Casimir bounds for Fe₈ as a square prism

All 8 sites are Fe³⁺ (s = 5/2). H = Σ J Sᵢ·Sⱼ over 12 bonds (model values, cm⁻¹):
J = 30 on 1–5, 2–6, 3–7, 4–8
J = 20 on 1–2, 1–4, 2–3, 3–4, 5–6, 5–8, 6–7, 7–8
Bound E₀, the lowest of its 1,679,616 energies, by splitting H into solvable pieces.

Bounds are rounded outwards (lower ones down, upper ones up). Gaps, the slack and its shares come from the printed numbers.

If H is a sum of pieces, E₀ is at least the sum of their lowest eigenvalues. S(A) sums the spins on the sites A, so S(A)² = Σ s(s+1) + 2Σ Sᵢ·Sⱼ. Two such spins of sizes a and b, coupled to c (written a ⊗ b → c), have S(A)·S(B) = [c(c+1) − a(a+1) − b(b+1)]/2. Images are under the 16 symmetries generated by (2 4)(6 8), (1 2)(3 4)(5 6)(7 8) and (1 5)(2 6)(3 7)(4 8).

Minimizing each bond, E₀ ≥ −8×20×(5/2)×(5/2 + 1) − 4×30×(5/2)×(5/2 + 1) = −2450. That would need S₁·S(2,4,5) = −3×8.75 = −26.25, below its minimum −21.25.

A star is a site with some of its neighbours. A linear program shares the couplings among stars:
  5 S₁·S(2,4,5) ≥ −5×(5/2)×(15/2 + 1) = −106.25 [8 images]
  5 S₁·S(2,5) ≥ −5×(5/2)×(5 + 1) = −75 [16 images]
Pairs in several pieces get their full J: 4×5 = 20 on 1–2; 6×5 = 30 on 1–5 (and pairs equivalent by symmetry). So E₀ ≥ −8×106.25 − 16×75 = −2050. Bicliques such as S(1,3)·S(2,4) gain nothing.

Any state's mean energy bounds E₀ from above. A collinear state with 2, 4, 5, 7 down satisfies every bond and gives −4×187.5 − 8×125 = −1750. In a coupled state Sᵢ acts as gᵢS(A) (projection theorem), with g = 1 at first. Joining A to B adds the energy K times the product S(A)·S(B), where K = Σ J gᵢgⱼ over the bonds between them:
  Align S(1,6,8) to 15/2: g = 1/3.
  Align S(2,4,7) to 15/2: g = 1/3.
  S(2,4,7) with S₃, 15/2 ⊗ 5/2 → 5: product (30 − 63.75 − 8.75)/2 = −21.25, K = 2×20×(1/3) + 30×(1/3) = 70/3, energy −2975/6; g scales by (63.75 − 21.25)/30 = 17/12 and −5/12.
  S(2,3,4,7) with S₅, 5 ⊗ 5/2 → 15/2: product (63.75 − 30 − 8.75)/2 = 12.5, K = 0, energy 0; g scales by (30 + 12.5)/63.75 = 2/3 and 1/3.
  S(1,6,8) with S(2,3,4,5,7), 15/2 ⊗ 15/2 → 0: product (0 − 63.75 − 63.75)/2 = −63.75, K = 4×20×(17/54)×(1/3) + 30×(1/3)×(1/3) + 2×30×(17/54)×(1/3) + 2×20×(1/3)×(1/3) = 1820/81, energy −38675/27.
So E₀ ≤ −2975/6 − 38675/27 < −1928.2, with S = 0.

method | certified E₀ | relative gap to −1963.0
12 bonds | ≥ −2450.0 | 25%
+ 32 stars | ≥ −2050.0 | 4.4%
+ 6 bicliques | ≥ −2050.0 | 4.4%
+ mixtures of S(A)², S(B)², S(A)·S(B) (<0.1 s) | ≥ −2050.0 | 4.4%
SDP, ⟨O†O⟩ ≥ 0 for O linear in the spins (5 moments, <0.1 s) | ≥ −2450.1 | 25%
SDP, O quadratic (49 moments, <0.1 s) | ≥ −1964.9 | 0.097%
collinear | ≤ −1750.0 | 11%
coupled | ≤ −1928.2 | 1.8%
matrix-product state (80 multiplets kept, S = 0, 0.7 s) | ≤ −1963.0 | 0

Uncertified ⟨Sᵢ·Sⱼ⟩, averaged over images, in the matrix-product state (coupled state in brackets): −6.81 (−6.89) on 1–2, −7.29 (−6.89) on 1–5. The last split's slack, −1963 + 2050 = 87, divides among its pieces by how far their means in that state (from unrounded correlations) exceed their minima:
piece | mean | minimum | share with images
5 S₁·S(2,5) | −70.45 | −75 | 84%
5 S₁·S(2,4,5) | −104.48 | −106.25 | 16%